Two electrons and a fixed charge of −2 in a trap, lowest ³Pᵉ state: finding a lower bound with a short, complete proof

Electrons 1 and 2 move around a fixed centre of charge −2. Their distances from it are a and b, and from each other u, and ∇ acts on the coordinates of both. A harmonic trap of frequency 0.1 pulls both towards the centre. E is the lowest level with orbital angular momentum 1 and even parity. In atomic units
  H = −∇²/2 + V, with V = 2/a + 2/b + 1/u + a²/200 + b²/200.
A large variational calculation gives a computed E, which guides the searches but is not used in the proofs. The task is to prove a lower bound without a basis set, and to find an upper bound.

Use Hylleraas's coordinates s = a + b, t = a − b and u. Let p = ab, and let c = (a² + b² − u²)/(2ab) be the cosine of the angle at the centre. So V = 1/u + 2s/p + s²/400 + t²/400, and the configurations are |t| ≤ u ≤ s. The Cartesian coordinates x₁, y₁, x₂, y₂ are measured from the centre. The lowest state with angular momentum 0 about the z axis is unique and has no nodes beyond those that its symmetry forces, so it is χ times a function of s, t and u that is even in t, where χ = x₁y₂ − y₁x₂. As ∇²χ = 0, ∇²(χf) = χΔf, where Δf = ∇²f + 2∇χ·∇f/χ. Then
  |∇s|² = 2, |∇t|² = 2, |∇u|² = 2, ∇s·∇t = 0, ∇s·∇u = s(1 − c)/u, ∇t·∇u = t(1 + c)/u, Δs = 4s/p, Δt = −4t/p, Δu = 8/u.

The local energy of φ = χ exp(−S) is
  W = Hφ/φ = V + ΔS/2 − |∇S|²/2.
For any state ψ of this form, integration by parts gives ⟨ψ|H − W|ψ⟩ = ∫|∇ψ − ψ∇φ/φ|²/2 ≥ 0, so E ≥ inf W (Barta's inequality). Here S must be finite inside the region. It may have cusps, but no kink across a surface, which would add a delta function to W. To be checked by hand, the proof must be short, so allow at most 35 terms in the numerator of W minus a constant, as one fraction in s, t and u. Limits are for ε → 0⁺. Proved bounds are rounded outwards.

A beam search adds simple terms to S one at a time, within that limit, with constants sized from the variational calculation. At each step it keeps up to three forms of S, judged by their gap to the computed E and the length of the numerator, and in all it tries about 120. The steps below retrace the start of the winning form, and show in hindsight that all but the last fall short of the final bound. Each new term is compared with others that are picked afterwards, from those that do clearly worse, or from the best few of those that are too long for the search.

Start with S = αs + β(a² + b²), for which
  W = 1/u + 10β + 2(α + 1)s/p + s²/400 + t²/400 − (α + βa + βb)² − (βa − βb)².
A search over simple configurations finds a few that bound inf W from above.
  At s = 2/ε, t = 0, u = 1/ε (both far away, 60° apart as seen from the centre), ε²W tends to C₁ = 1/100 − 4β², which must not be negative.
  At s = 15, t = 0, u = 15 (in line on opposite sides of the centre), W is W₁ = −α² − 30αβ − 225β² + 8α/15 + 10β + 93/80.
  At s = 10, t = 0, u = 10 (in line on opposite sides of the centre), W is W₂ = −α² − 20αβ − 100β² + 4α/5 + 10β + 23/20.
So inf W ≤ 2W₁/3 + W₂/3 + 3C₁ = −α² − 80αβ/3 − 586β²/3 + 28α/45 + 10β + 713/600, which is concave. Whatever the coefficients, that is at most 1.327.

Some candidates for a term γf, with all the coefficients optimized (computed):
  f | terms in the numerator | best γ | inf W
  u²/(5 + u) | 40 | −0.10 | 1.334
  u | 13 | −0.10 | 1.335
  ln(10 + s) | 19 | −9.0 | 1.325
  t²/(5 + s) | 30 | 0.13 | 1.324
  t²/u | 18 | 0.084 | 1.322
Another candidate within the limit, ln(10 + u), does better at this step. But the winning form has f = u, for which Δf = 8/u, so that S = αs + β(a² + b²) + γu.
The winning form has one more term, t²/s, which raises inf W to about 1.352 (computed). But no short proof is found beyond this step, so stop here.
This step's optimum has α ≈ −0.288, β ≈ 0.0500 and γ ≈ −0.100. To leave room to round the coefficients, aim for E ≥ 1.33. The best bound proved along the way is E ≥ 1.35, with S = −17s/60 + (a² + b²)/20 − u/10 + 7t²/(60s), but its proof is not short enough to check by hand.

Round the coefficients to fractions one at a time, optimizing the rest again. Repeat with larger denominators, and keep the shortest proof found. With S = −7s/25 + (a² + b²)/20 − u/10,
  ∂S/∂s = −7/25 + a/20 + b/20
  ∂S/∂t = a/20 − b/20
  ∂S/∂u = −1/10
  ΔS = −4/(5u) + 1 − 28s/(25p)
Multiply W − 1.33 by D = 10000u(s² − t²), which is positive, one part at a time:
  D(V − 1.33) = 10000s² + 80000su − 10000t² − 13300s²u + 13300t²u + 25s⁴u − 25t⁴u
  DΔS/2 = −4000s² − 22400su + 4000t² + 5000s²u − 5000t²u
  D|∇S|²/2 = u(28 − 5s)²(s² − t²) + 20s(28 − 5s)(u² − t²) + 25t²u(s² − t²) − 100t²(s² − u²) + 100u(s² − t²)
    = 884s²u − 560st² + 560su² − 884t²u − 280s³u − 100s²u² + 280st²u + 100t²u² + 25s⁴u − 25t⁴u
  N = D(W − 1.33) = 6000s² + 57600su − 6000t² − 9184s²u + 560st² − 560su² + 9184t²u + 280s³u + 100s²u² − 280st²u − 100t²u²
Using the symmetry, put t = svw and u = sv, with s ≥ 0, 0 ≤ v ≤ 1 and 0 ≤ w ≤ 1. Then
  N = 4s²N₁
  N₁ = 1500 + 14400v − 2296sv + 70s²v − 140sv² + 25s²v² − 1500v²w² + 140sv²w² + 2296sv³w² − 70s²v³w² − 25s²v⁴w²
    = 58v(1 − v²w²)(14 − s)² + (1 − vw²)(10 − sv)²(3 + 22v) + 12v(1 − v²w²)(13 − s)² + 75(1 − v)(8 − sv)²/4 + sv²(1 − v)(13s + 320w² + 12svw²)/4 + 4v + 300vw² + 700v²w² + 13396v³w²
In the final forms, every term is a product of squares and of factors that are nonnegative in the allowed ranges, so W ≥ 1.33 everywhere, and E ≥ 1.33.

For an upper bound, try ψ = χP exp(−S), with S = αs and P a polynomial. With the parameters optimized (computed), a constant polynomial gives 1.5459. Add up to three more terms, one at a time, for as long as each closes at least 5% of the gap to the computed E and leaves the working short.
For the first of them, nine candidates are tried. The best, and a few of those that do clearly worse, would give:
  s²: 1.4833
  u²: 1.5264
  su: 1.5088
Keep s².
The other eight are tried for the next term, and are listed in the same way:
  s: 1.4700
  st²: 1.4250
  t⁴: 1.4509
  su: 1.4806
  u²: 1.4799
Keep st².
The other seven are tried for the next term, and are listed in the same way:
  t⁴: 1.4165
  t²: 1.4250
  su: 1.4202
Keep t⁴.

Take S = 6s/11 and P = 1654 − 70s² + 15st² − t⁴. By the variational principle E ≤ ⟨WP² + |∇P|²/2⟩/⟨P²⟩, where ⟨X⟩ is the mean of X with weight |χ|² exp(−2S). Here
  W = V + ΔS/2 − |∇S|²/2 = 1/u − 36/121 + 34s/(11p) + s²/400 + t²/400
  P² = 2735716 − 231560s² + 49620st² + 4900s⁴ − 3308t⁴ − 2100s³t² + 365s²t⁴ − 30st⁶ + t⁸
  |∇P|²/2 = 19600s² − 4200st² + 900s²t² + 225t⁴ − 240st⁴ + 16t⁶
The volume element times |χ|² is proportional to u(s² − t²)(s² − u²)(u² − t²), with t from 0 to u, u from 0 to s and s from 0 to ∞. Every integral is then a sum of ∫sˡtᵐuⁿ exp(−ks) = (l + m + n + 2)!/((m + 1)(m + n + 2)kˡ⁺ᵐ⁺ⁿ⁺³).
With the exact means, ⟨P²⟩ ≈ 25962500 and ⟨WP² + |∇P|²/2⟩ ≈ 36825100, which proves E ≤ 1.4184.

Together, 1.33 ≤ E ≤ 1.4184, a window of 0.0884.